Spin conditions in density-matrix bounds: MgBe, (4e, 8o)

The bond length is set to 3.06 Å. H is the Coulomb Hamiltonian of 4 electrons in the 8 natural orbitals of a CASSCF/cc-pVDZ solution, averaged equally over ³A₁ and ¹A₁, with 6 inner orbitals (4 a₁, 1 b₁, 1 b₂) kept full. This finite model is defined by its integrals in double precision, and its lower bounds say nothing about the continuum.

Orbitals (C2v labels; main atomic weights):
1 (a₁): σ; Be 2s 50%, Mg 3s 46%
2 (a₁): σ*; Mg 3s 49%, Be 2s 47%
3 (a₁): σ; Be 2p 54%, Mg 3p 42%
4 (b₁), 5 (b₂): π; Be 2p 86%, Mg 3p 13%
6 (a₁): σ*; Mg 3p 53%, Be 2p 42%
7 (b₁), 8 (b₂): π*; Mg 3p 82%, Be 2p 14%

The determinant Φ with occupations |21100000⟩ and unpaired spins up lies at −214.1288 hartree. E is H's lowest triplet eigenvalue, in millihartree (mEh) from there, and −E will be called the correlation energy. How much does each way of imposing the spin tighten the lower bound, and can the bounds order the triplet and the singlet of this H?

Energy bounds are rounded outwards (lower ones down, upper ones up), unless marked ≈. The gaps and percentages that follow come from the printed numbers.

⟨H⟩ is linear in the one- and two-electron density matrices (the moments), so its minimum under conditions that every state obeys is a lower bound, here certified in interval arithmetic. The minimizing moments are called the optimum. With annihilators a, occupations n = a†a and their total N, ⟨B†B⟩ ≥ 0 for any linear combination B of monomials aa (D), a†a† (Q) or a†a (G). For aaa (T1) or a†aa (T2), the three-electron terms cancel in ⟨B†B + BB†⟩ ≥ 0. T2′ is ⟨B†B + CC†⟩ ≥ 0, where C is of type a†aa and B adds single annihilators to it.

Full CI (90 ³A₁ functions) gives a state Ψ with the leading weights |21100000⟩ 0.888, |12000100⟩ 0.031, |01120000⟩ 0.0094, |01102000⟩ 0.0094, |20100100⟩ 0.0086, |11200000⟩ 0.0085 and occupations 1.866, 0.999, 0.975, 0.033, 0.033, 0.063, 0.016, 0.016. Ψ proves E ≤ −46.869 and is numerically exact, so a lower bound's gap to that is its own slack. The lowest singlet (¹A₁, led by |22000000⟩ 0.824, |20200000⟩ 0.034) is at most −117.114 and the lowest quintet (⁵B₁, led by |11110000⟩ 0.898, |11100010⟩ 0.060) is at most 60.8.

With only ⟨X(N − 4)⟩ = 0, for X = 1 or a†a, every spin is admitted, so the singlet caps the bound at −117.114. ⟨X(S_z − 1)⟩ = 0 admits every S ≥ 1. ⟨S²⟩ = 2 on spin-averaged moments admits mixtures, such as 2/3 singlet and 1/3 quintet (2/3×0 + 1/3×6 = 2). Those trial states give 2/3×(−117.114) + 1/3×60.8 ≈ −57.8, which is below E and caps that bound. One can also fix ⟨S²⟩ together with any S_z of the triplet. In the top component, S_z = 1, which is Ψ's and has 3 ↑ and 1 ↓ electrons, ⟨S₋S₊⟩ = 2 − 1×2 = 0, so ⟨XS₊⟩ = 0 as well.

Lower bounds on E, with gaps over the correlation energy:
imposed | moments | DQG | DQG+T1 | DQG+T1+T2′ | seconds | ⟨S²⟩ at DQG
no spin | 352 | −121.8 (160%) | −121.4 (159%) | −117.3 (150%) | 0.1/0.3/1.8 | 0.03
S², averaged | 352 | −75.2 (60%) | −74.2 (58%) | −63.85 (36%) | 0.1/0.2/1.4 | 2.00
S_z = 1 alone | 876 | −49.27 (5.1%) | −49.11 (4.8%) | −46.887 (0.038%) | 1.0/1.6/9.4 | 2.01
S², S_z = 0 | 876 | −75.1 (60%) | −74.0 (58%) | −63.52 (36%) | 0.6/1.1/6.7 | 2.00
S², S_z = 1, S₊ | 876 | −49.14 (4.8%) | −48.98 (4.5%) | −46.882 (0.028%) | 0.9/1.4/12 | 2.00

The top component closes 92% of the averaged DQG gap. In a true triplet, the projection theorem gives that component's n↑, n↓ = n/2 ± 1/2 ⟨s·S⟩ for an orbital with occupation n and spin s. At the DQG optima (uncertified):
orbital | n↑, n↓ in Ψ | top component | averaged n | averaged ⟨s·S⟩ | implied n↑, n↓
1 | 0.969, 0.897 | 0.964, 0.885 | 1.600 | 0.406 | 1.003, 0.597
2 | 0.964, 0.035 | 0.958, 0.042 | 1.424 | 0.592 | 1.008, 0.416
3 | 0.961, 0.014 | 0.922, 0.014 | 0.429 | 0.505 | 0.467, −0.038
4 | 0.016, 0.017 | 0.034, 0.019 | 0.210 | 0.230 | 0.220, −0.010
5 | 0.016, 0.017 | 0.034, 0.019 | 0.210 | 0.230 | 0.220, −0.010
6 | 0.057, 0.006 | 0.056, 0.007 | 0.033 | −0.005 | 0.014, 0.019
7 | 0.009, 0.007 | 0.016, 0.008 | 0.048 | 0.021 | 0.035, 0.014
8 | 0.009, 0.007 | 0.016, 0.008 | 0.048 | 0.021 | 0.035, 0.014
No triplet has n₁↑ = 1.003, n₂↑ = 1.008, n₃↓ = −0.038, n₄↓ = −0.010 or n₅↓ = −0.010.

With S_z = 1 alone, the DQG optimum breaks ⟨XS₊⟩ = 0 for X = a†₂↓a₂↑.
term of XS₊ | Ψ | that optimum
a†₁↑a†₂↓a₂↑a₁↓ | 0.000 | −0.001
n₂↓ − n₂↑n₂↓ | 0.000 | 0.003
a†₂↓a†₃↑a₃↓a₂↑ | 0.000 | 0.001
a†₂↓a†₄↑a₄↓a₂↑ | 0.000 | 0.001
a†₂↓a†₅↑a₅↓a₂↑ | 0.000 | 0.001
a†₂↓a†₆↑a₆↓a₂↑ | 0.000 | 0.000
a†₂↓a†₇↑a₇↓a₂↑ | 0.000 | 0.000
a†₂↓a†₈↑a₈↓a₂↑ | 0.000 | 0.000
sum | 0.000 | 0.005

Even in the top component, the DQG optimum violates T1, for example on orbitals 1 [σ], 2 [σ*], 3 [σ], 4 [π] and 7 [π*]. Take B₁ = a₄↑a₃↑a₂↑, B₂ = a₇↑a₃↑a₂↑ and B₃ = a₇↑a₂↑a₁↑ (braces are anticommutators).
rounded mean of | Ψ | DQG
{B₁†, B₁} = n₂↑n₃↑n₄↑ + (1−n₂↑)(1−n₃↑)(1−n₄↑) = 1 − n₂↑ − n₃↑ − n₄↑ + n₂↑n₃↑ + n₂↑n₄↑ + n₃↑n₄↑ | 0.0107 | 0.0192
{B₂†, B₂} = n₂↑n₃↑n₇↑ + (1−n₂↑)(1−n₃↑)(1−n₇↑) | 0.0028 | 0.0080
{B₃†, B₃} = n₁↑n₂↑n₇↑ + (1−n₁↑)(1−n₂↑)(1−n₇↑) | 0.0016 | 0.0020
{B₁†, B₂} = [n₂↑n₃↑ − (1−n₂↑)(1−n₃↑)]a†₄↑a₇↑ = −(1 − n₂↑ − n₃↑)a†₄↑a₇↑ | −0.0018 | −0.0063
{B₁†, B₃} = −[n₂↑ + (1−n₂↑)]a†₃↑a†₄↑a₇↑a₁↑ = −a†₃↑a†₄↑a₇↑a₁↑ | 0.0011 | 0.0018
{B₂†, B₃} = −[n₂↑n₇↑ − (1−n₂↑)(1−n₇↑)]a†₃↑a₁↑ = (1 − n₂↑ − n₇↑)a†₃↑a₁↑ | 0.0012 | 0.0043
For B = B₁ + 2B₂ − 3B₃, the last column gives ⟨B†B + BB†⟩ = 0.0192 + 4×0.0080 + 9×0.0020 − 4×0.0063 − 6×0.0018 − 12×0.0043 = −0.0184, against 0.0081 in Ψ. Alone, this 3×3 block gains next to nothing.

There too, the DQG optimum violates T2, for example on orbitals 3 [σ], 4 [π] and 7 [π*]. Take B₁ = a†₄↓a₄↑a₃↑ and B₂ = a†₄↓a₇↑a₃↑.
rounded mean of | Ψ | DQG
{B₁†, B₁} = n₃↑n₄↑(1−n₄↓) + (1−n₃↑)(1−n₄↑)n₄↓ = n₄↓ + n₃↑n₄↑ − n₃↑n₄↓ − n₄↑n₄↓ | 0.002 | 0.002
{B₂†, B₂} = n₃↑(1−n₄↓)n₇↑ + (1−n₃↑)n₄↓(1−n₇↑) | 0.004 | 0.001
{B₁†, B₂} = [n₃↑(1−n₄↓) − (1−n₃↑)n₄↓]a†₄↑a₇↑ = (n₃↑ − n₄↓)a†₄↑a₇↑ | −0.002 | −0.006
In the last column the cross term's size exceeds the Cauchy–Schwarz limit √(0.002×0.001) = 0.001. For B = B₁ + B₂, ⟨B†B + BB†⟩ = 0.002 + 0.001 − 2×0.006 = −0.009, against 0.002 in Ψ. Alone, this 2×2 block gains next to nothing.

With averaged moments, the DQG optimum violates T1, for example on orbitals 1 [σ], 2 [σ*] and 3 [σ]. Take B₁ = a₃↑a₁↓a₁↑ and B₂ = a₃↑a₂↓a₂↑.
rounded mean of | averaged Ψ | DQG
{B₁†, B₁} = n₁↑n₁↓n₃↑ + (1−n₁↑)(1−n₁↓)(1−n₃↑) = 1 − n₁↑ − n₁↓ − n₃↑ + n₁↑n₁↓ + n₁↑n₃↑ + n₁↓n₃↑ | 0.464 | 0.089
{B₂†, B₂} = n₂↑n₂↓n₃↑ + (1−n₂↑)(1−n₂↓)(1−n₃↑) | 0.018 | 0.003
{B₁†, B₂} = [n₃↑ + (1−n₃↑)]a†₁↑a†₁↓a₂↓a₂↑ = a†₁↑a†₁↓a₂↓a₂↑ | −0.004 | 0.028
In the last column the cross term's size exceeds the Cauchy–Schwarz limit √(0.089×0.003) = 0.016. For B = B₁ − 3B₂, ⟨B†B + BB†⟩ = 0.089 + 9×0.003 − 6×0.028 = −0.052, against 0.650 in the averaged Ψ.

The singlet is bounded with averaged moments and ⟨S²⟩ = 0. With the top component's bounds and the two trial energies, that encloses its height above the triplet.
conditions | singlet ≥ | at least | at most
DQG | −121.10 | −121.10 − (−46.869) = −74.231 | −117.114 − (−49.14) = −67.974
DQG+T1 | −120.64 | −120.64 − (−46.869) = −73.771 | −117.114 − (−48.98) = −68.134
DQG+T1+T2′ | −117.245 | −117.245 − (−46.869) = −70.376 | −117.114 − (−46.882) = −70.232
DQG proves that the singlet is the lower of the two in these orbitals, and the last rung pins the splitting to a width of 0.144, or 0.20% of the trial energies' difference.